Two-mode Rabi model with a Stark term: third level of a sector

A doublet (σz = ±1, σ₊ = σ₋† = |↑⟩⟨↓|) couples to untruncated oscillators a and b. In units of a's quantum,
H = a†a + b†b + 2.5σz − 0.5σz a†a + 0.25(ab + a†b†)(σ₊ + σ₋).
Enclose the third-lowest eigenvalue E among the states that H connects to |0,0,↓⟩ (no quanta in a, none in b).

Bounds are rounded outwards (lower ones down, upper ones up). Gaps and percentage errors come from the printed numbers.

abσ₊ annihilates |0,0,↓⟩, and a†b†σ₊ and a†b†σ₋ alternately generate |0,0,↓⟩, |1,1,↑⟩, |2,2,↓⟩, |3,3,↑⟩, |4,4,↓⟩, …. In this chain d(n) = ⟨n|H|n⟩ and β(n) = ⟨n−1|H|n⟩², counting sites from 0.
|2j,2j,↓⟩: d(2j) = 2j + 2j − 2.5 + 0.5(2j) = 5j − 2.5, β(2j) = 0.0625(2j)².
|2j+1,2j+1,↑⟩: d(2j+1) = (2j+1) + (2j+1) + 2.5 − 0.5(2j+1) = 3j + 4, β(2j+1) = 0.0625(2j+1)².
Thus d = −2.5, 4, 2.5, 7, 7.5, 10, 12.5, 13, … and β = 0, 0.0625, 0.25, 0.5625, 1, 1.5625, 2.25, 3.0625, ….

For any weight q > 0, a link can lower the energy by at most qψ(n)² + (β/q)ψ(n−1)², by a completed square. So H ≥ diag R, with R(n) = d(n) − q(n) − β(n+1)/q(n+1) and q(0) = 0. For the tail, q(2j) = 0.625(2j) and q(2j+1) = 0.625(2j+1) give
R(2j) = 5j − 2.5 − 0.625(2j) − 0.1(2j+1) = 3.55j − 2.6,
R(2j+1) = 3j + 4 − 0.625(2j+1) − 0.1(2j+2) = 1.55j + 3.175.
Beyond site 5, R(n) ≥ R(7) = 7.825 ≥ x = 4.142, so there the pivots of H − x, eliminated inwards by p(n) = d(n) − x − β(n+1)/p(n+1), are at least q(n). From q(6) = 3.75, rounding down:
p(5): 5.858 − 2.25/3.75 → 5.258
p(4): 3.358 − 1.5625/5.258 → 3.06
p(3): 2.858 − 1/3.06 → 2.531
p(2): −1.642 − 0.5625/2.531 → −1.865
p(1): −0.142 + 0.25/1.865 → −0.008
p(0): −6.642 + 0.0625/0.008 → 1.17
With two negative pivots, Sylvester's law of inertia allows at most two levels below x, so E ≥ 4.142.

Cutting the chain after site 5 can only raise each level (Ritz). At x = 4.144, rounding up:
p(5): 5.856 → 5.856
p(4): 3.356 − 1.5625/5.856 → 3.09
p(3): 2.856 − 1/3.09 → 2.533
p(2): −1.644 − 0.5625/2.533 → −1.866
p(1): −0.144 + 0.25/1.866 → −0.01
p(0): −6.644 + 0.0625/0.01 → −0.394
Three are negative, so E < 4.144.

Likewise, with more digits and enough sites to converge, for levels 1 to 4:
level | uncoupled | lower | upper
1 | −2.5 | −2.5097 | −2.5096
2 | 2.5 | 2.2361 | 2.2362
3 | 4 | 4.1434 | 4.1435
4 | 7 | 6.1068 | 6.1069
Levels 2 and 3 stay at least 1.90 apart.

Levels 2 to 4 have the mean spacing D ≈ 1.94. Each row is a separate certificate, whose pivots keep more digits than the worked ones.
last site kept | lower (pivots) | upper (chain cut there) | gap/D | time
2 | 4.138 | 4.160 | 0.011 | 3 ms
3 | 4.1429 | 4.1452 | 0.0012 | 3 ms
4 | 4.14326 | 4.14357 | 1.6e-4 | 3 ms
5 | 4.143401 | 4.143421 | 1.0e-5 | 3 ms
6 | 4.14341183 | 4.14341260 | 4.0e-7 | 4 ms
7 | 4.143412200 | 4.143412238 | 2.0e-8 | 5 ms

The uncertified eigenvector's largest weights are 92.6% on |1,1,↑⟩ and 6.6% on |2,2,↓⟩, with ⟨a†a⟩ ≈ 1.08, ⟨b†b⟩ ≈ 1.08 and ⟨σz⟩ ≈ 0.863. Second-order perturbation theory about site 1 gives 4 + 0.0625/6.5 + 0.25/1.5 ≈ 4.176, which is too high by 1.7% of D.